Bounds on the magnetization curve of the mixed-spin (3/2, 1/2) Heisenberg antiferromagnet on the two-sublattice hyperhoneycomb lattice, J = (1, 1/4)

Spins 3/2 (A sites) and 1/2 (B sites) sit on the infinite hyperhoneycomb lattice (the three-coordinated net (10,3)-b). Its 3D cell has four sites (A1, A2, B1, B2), and B1(0,1,0) is B1 shifted by (0,1,0) cells. Each cell's six bonds form two symmetry classes:
class 1, J₁ = 1: A1–B2, A2–B1 (making dimers)
class 2, J₂ = 1/4: A1–B1, A1–B1(0,1,0), A2–B2(0,0,−1), A2–B2(1,0,−1) (making chains)
H = Σ J Sᵢ·Sⱼ − h Σ Sᶻᵢ counts each bond once, with ħ = 1. Bound the ground-state energy per site e at every h ≥ 0, and the field h* at which all spins become polarized.

Decimal bounds and ranges are rounded outwards (lower ends down, upper ends up). Gaps and the trial energy's size come from the rounded bounds.

Let c₁, c₂ be the mean of ⟨S·S⟩ over each class, and m that of ⟨Sᶻ⟩, which by site letter is m = (1/2)m(A) + (1/2)m(B). Then e = (1/2)c₁ + (1/4)c₂ − hm. A piece with total spin T has Tᶻ ≤ T, so any rising line under its levels, plotted against T, is an operator inequality in Tᶻ. Averaged over the piece's symmetry copies, it holds for these means in any state. S₁, S₂, … are a piece's spins as listed, and a sum of spins shares its letter with its quantum number.

The bond B2–A1 has levels −5/4, 3/4 at T = 1, 2, so c₁ ≥ max[−5/4, 2m(A) + 2m(B) − 13/4].
The bond B1–A1 likewise gives c₂ ≥ max[−5/4, 2m(A) + 2m(B) − 13/4].
(a) On the three-arm star {B1, A1, A2, A1(0,−1,0)}, K = S₂+S₃+S₄ and T = S₁+K give S₁·K = (1/2)T(T+1) − (1/2)K(K+1) − 3/8. Its lowest level for each T is −3/4, −5/4, −7/4, −9/4, −11/4, 9/4 at T = 0, 1, 2, 3, 4, 5, and Tᶻ averages to 3m(A) + m(B). So
  c₁ + 2c₂ ≥ max[−11/4, 15m(A) + 5m(B) − 91/4].

Minimizing e under these, with c₁ ≤ 3/4, c₂ ≤ 3/4, |m(A)| ≤ 3/2 and |m(B)| ≤ 1/2, gives a broken line:
h | optimal c₁, c₂ | optimal m(A), m(B) | e ≥
0 to 3/2 | −5/4, −3/4 | 1/2, 1/2 | −13/16 − (1/2)h
3/2 to 3 | −11/12, −11/12 | 2/3, 1/2 | −11/16 − (7/12)h
above 3 | 3/4, 3/4 | 3/2, 1/2 | 9/16 − h
As e is concave in h, and its slope is at least −1, only the corners need proof, each by a positive combination of the inequalities:
  h = 0: e = (3/8)c₁ + (1/8)(c₁ + 2c₂) ≥ −15/32 − 11/32 = −13/16
  h = 3/2: e = (3/8)(c₁ − 2m(A) − 2m(B)) + (1/8)(c₁ + 2c₂) ≥ −39/32 − 11/32 = −25/16
  h = 3: e = (1/2)(c₁ − 2m(A) − 2m(B)) + (1/4)(c₂ − 2m(A) − 2m(B)) ≥ −13/8 − 13/16 = −39/16

Trial states give upper bounds. In the cone state the spins have azimuth 0° at A1, 0° at A2, 180° at B1, 180° at B2 in every cell, and one polar angle θ. So e ≤ −(9/16) sin²θ + (9/16) cos²θ − h cos θ, which is least at cos θ = (4/9)h, up to 1.
State 1 has A1 and A2 down and the rest up: c₁ = −3/4, c₂ = −3/4 and m = −1/2, so e ≤ −9/16 + (1/2)h.
State 2 has B1 and B2 down and the rest up: c₁ = −3/4, c₂ = −3/4 and m = 1/2, so e ≤ −9/16 − (1/2)h.
State 3 has all spins up: c₁ = 3/4, c₂ = 3/4 and m = 1, so e ≤ 9/16 − h.

The pieces are added one at a time below. Gaps are relative to 0.562, the size of the trial energy at h = 0. The last column is what the inequalities allow once e is at most the trial energy, before that is rounded.
h | e ≥ from bonds | with (a) | e ≤ | gap | m over its saturated value
0 | −0.938 | −0.813 | −0.562 (state 1) | 45% | ≤ 0.63
0.5 | −1.188 | −1.063 | −0.812 (state 2) | 45% | ≤ 0.65
1 | −1.438 | −1.313 | −1.062 (state 2) | 45% | 0.25 to 0.69
1.5 | −1.688 | −1.563 | −1.312 (state 2) | 45% | 0.33 to 0.75
2 | −1.938 | −1.855 | −1.562 (state 2) | 52% | 0.37 to 0.88
2.5 | −2.188 | −2.146 | −1.937 (state 3) | 37% | 0.45 to 1.00

Above h = 3 the lower bound equals the polarized state's energy, so h* ≤ 3. The cone is lower than that state up to h = 9/4. Small tilts εu, with u = −1, −1, 3, 3 on A1, A2, B1, B2, do better. As Σ(uᵢ − uⱼ)² is 32 and 64 by class, they change a cell's energy by ε²/2 times hΣSᵢuᵢ² − ΣJSᵢSⱼ(uᵢ − uⱼ)² = 12h − 36, which is negative for h < 3. So h* = 3 exactly.